A two-dimensional donor in a disc with a magnetic field: local-energy bounds

In effective atomic units, H = ½(−i∇ + A)² − 1/r acts in the 2D continuum region r < 2, with ψ = 0 at r = 2. The vector potential A_φ = ½r describes a uniform field B = 1. States go as e^(imφ). Bound E, the second level with m = 0, from both sides. Levels are counted within that sector.

Bounds, including intermediate ones, are rounded outwards (lower ones down, upper ones up). Gaps and shortfalls come from the printed numbers.

Here ½(m/r + A_φ)² = 0.125r². The term 0.125r² is at least 0. Removing the wall at r = 2 lowers every level, to the Coulomb level n = 3/2, so E ≥ −1²/(2·1.5²) ≥ −0.2223. A share 0.72 of the kinetic energy holds −1/r above its level n = 1/2, −2/0.72. The other 0.28 sees the empty cavity, whose second level exceeds 3.808, so E ≥ 0.28·3.808 − 2/0.72 ≥ −1.712.

Put r = 2x and write the radial function as f(x). On 0 < x < 1,
  Hf = [−x f″ − f′ − (4 − 4x³)f]/(8x).
The boundary condition is f(1) = 0. Any such f with one simple node and a bounded local energy e = Hf/f is the second eigenfunction of H − e, with eigenvalue 0, so E lies between the extremes of e. The node is put at x = 5/17. For e to stay finite, f needs f′(0) = −4f(0) (the cusp), f″(1) = −f′(1) and f″(5/17) = −(17/5)f′(5/17).

Degree 5 allows:
  f = (1 − x)(5 − 17x)(875 + 350x − 1201x² + 408x³) = 4375 − 17500x + 1170x² + 34412x³ − 29393x⁴ + 6936x⁵,
  f′ = −17500 + 2340x + 103236x² − 117572x³ + 34680x⁴,
  f″ = 2340 + 206472x − 352716x² + 138720x³,
  8x·Hf = 65320x − 314388x² + 350140x³ − 125828x⁴ − 23064x⁵ + 137648x⁶ − 117572x⁷ + 27744x⁸,
  e = (3266 − 1349x + 467x² + 350x³ − 1201x⁴ + 408x⁵)/(1750 + 700x − 2402x² + 816x³).
Expand both polynomials in x^j(1 − x)^(5 − j):
j | numerator | denominator | ratio
0 | 3266 | 1750 | 1.866
1 | 14981 | 9450 | 1.585
2 | 27731 | 17898 | 1.549
3 | 26317 | 15310 | 1.719
4 | 11834 | 5976 | 1.980
5 | 1941 | 864 | 2.247
The denominators are positive, so f has no other zero and e is a weighted mean of the ratios. Rows 2 and 5 prove 1.549 ≤ E ≤ 2.247.

Degree 7 does better:
  f = (1 − x)(5 − 17x)(2750 + 1100x − 3019x² − 1342x³ + 2555x⁴ − 748x⁵) = 13750 − 55000x + 7455x² + 78408x³ − 9024x⁴ − 82764x⁵ + 59891x⁶ − 12716x⁷,
  f′ = −55000 + 14910x + 235224x² − 36096x³ − 413820x⁴ + 359346x⁵ − 89012x⁶,
  f″ = 14910 + 470448x − 108288x² − 1655280x³ + 1796730x⁴ − 534072x⁵,
  8x·Hf = 190180x − 735492x² − 114248x³ + 1885196x⁴ − 1795200x⁵ + 697152x⁶ + 14768x⁷ − 331056x⁸ + 239564x⁹ − 50864x¹⁰,
  e = (9509 + 5065x − 15757x² + 7708x³ − 2271x⁴ − 1342x⁵ + 2555x⁶ − 748x⁷)/(5500 + 2200x − 6038x² − 2684x³ + 5110x⁴ − 1496x⁵).
Expand both polynomials in x^j(1 − x)^(7 − j):
j | numerator | denominator | ratio
0 | 9509 | 5500 | 1.7289
1 | 71628 | 40700 | 1.7599
2 | 214322 | 122662 | 1.7473
3 | 337713 | 192626 | 1.7532
4 | 305106 | 170494 | 1.7895
5 | 156187 | 85850 | 1.8193
6 | 42058 | 23112 | 1.8197
7 | 4719 | 2592 | 1.8206
Rows 0 and 7, rounded outwards, prove 1.7289 ≤ E ≤ 1.8207.

The next level in the sector is Δ ≈ 5.32 higher. Polynomials that share a numerical solution's node, near x = 0.2931, are fitted to flatten e about its energy. Checked exactly, they give:
degree | lower | upper | gap/Δ | seconds
7 | 1.7755 | 1.7853 | 0.0018 | 0.01
9 | 1.78233 | 1.78252 | 3.6e-5 | 0.02
11 | 1.7824271 | 1.7824331 | 1.1e-6 | 0.02
13 | 1.78242999 | 1.78243012 | 2.4e-8 | 0.04

At E ≈ 1.7824 the eigenfunction's series begins 1 − 4x + 0.435x² + 6.14x³ − 1.67x⁴ − 3.88x⁵, and f/13750 begins 1 − 4x + 0.542x² + 5.70x³ − 0.656x⁴ − 6.02x⁵. The printed f of degree 7 has ⟨r⟩ ≈ 1.081, against 1.081 for the eigenfunction (both uncertified). Its bounds are 0.017 Δ apart, while its mean energy is only 6.4e-6 Δ above E (from unrounded values). With the node held at 5/17, the fit of degree 13 gives only 1.731 ≤ E ≤ 1.797, a gap of 0.012 Δ. The comparison bounds fall short of the best upper bound by 0.38 Δ (free atom) and 0.66 Δ (shared kinetic energy).

Local-energy bounds on the same level as the outer wall moves:
outer wall's r | lower | upper
1.4 | 4.6622 | 4.6623
1.8 | 2.3804 | 2.3805
2 | 1.7824 | 1.7825
2.6 | 0.8971 | 0.8972